Delsarte–Yudin bounds for 9 particles on the sphere S³ with the attractive–repulsive power law r⁶ − 10r²

N = 9 classical particles lie on the unit sphere in ℝ⁴, and r is the chord between two. The energy E sums r⁶ − 10r² over all 36 pairs, and E₀ is its minimum. Particles may coincide.

Bounds are rounded outwards (lower ones down, upper ones up). Gaps and the slack on the trial come from the printed bounds.

Write r⁶ − 10r² as f(t), with t = x·y = 1 − r²/2. The zonal polynomials of S³ are P₁ = t, P₂ = (4t² − 1)/3, P₃ = 2t³ − t, P₄ = (16t⁴ − 12t² + 1)/5, P₅ = (16t⁵ − 16t³ + 3t)/3, … By the addition theorem, each structure factor S_k = 1 + (2/9) Σ_pairs P_k(t) is a sum of squares. For h = Σ c_k P_k,
E = 40.5 c₀ − 4.5 h(1) + Σ_pairs (f − h) + 4.5 Σ_(k≥1) c_k S_k,
so E₀ ≥ 40.5 c₀ − 4.5 h(1) if h ≤ f and c₁, c₂, … ≥ 0. Numerically f = −6.00 − 8.00 P₁ + 18.0 P₂ − 4.00 P₃. The negative P₁ term rules out h = f.

Linear programs find h, and interval arithmetic proves h ≤ f. The dual optimum (uncertified) gives a particle w partners at each contact point t, and its first negative S_k shows the least degree worth trying next.
degree | t (w) with w ≥ 0.01 | f(t) | lower bound | next S_k ≤ −0.002 (k ≤ 20) | seconds
1 | 0.087 (8) | −12.172 | −438.2 | S₂ = −1.6 | 0.04
2 | 0.225 (7.1), 1 (0.89) | −11.776, 0 | −376.8 | – | 0.02

The best of 300 descents puts the particles on 4 sites, to within r = 0.02: 1 site holding 3 and 3 sites holding 2. Pairs of sites lie at t = 0.087 (×6). Its S_k start 2.9, 0.18, 1.8, 3.5, 2.9, 1.6. Its verified energy gives −376.8 ≤ E₀ ≤ −365.1. Random positions average −216.0, so the correlation energy (the amount that the upper bound saves) is 149.1. Relative to the correlation energy, the gap is 49% at degree 1 and 7.8% at 2.

A short certificate is exactly
h = −9.304 + 9.3 P₂,
with h ≤ f proved on 11 subintervals. It has h(1) = −0.004 against f(1) = 0, so E₀ ≥ −376.8. Its slack on the trial is 11.7. From unrounded values, S₂ supplies 64.2% of that. The table shares out the rest, assigning the trial's pairs to the nearest local minimum of f − h.
t | P₂ | f | h | pairs | share of slack
0.225 | −0.266 | −11.776 | −11.776 | 30 | 35.6%
1 | 1 | 0 | −0.004 | 6 | 0.2%

The same h gives E₀ ≥ −4.652N² + 0.002N for every N.
N | lower | trial's sites × occupancy | upper
7 | −227.94 | 3×2 + 1×1 | −219.08
8 | −297.72 | 4×2 | −292.11
9 | −376.8 | 1×3 + 3×2 | −365.1
10 | −465.2 | 2×3 + 2×2 | −450.3
11 | −562.9 | 3×3 + 1×2 | −547.7

Must particles come close? If all pairs have r ≥ r₀, h ≤ f is only needed there, and degree 20 gives E ≥ −375.4 for r₀ = 0.4, E ≥ −374.5 for r₀ = 0.5 and E ≥ −373.3 for r₀ = 0.6. The upper bound isn't exceeded, so this decides nothing.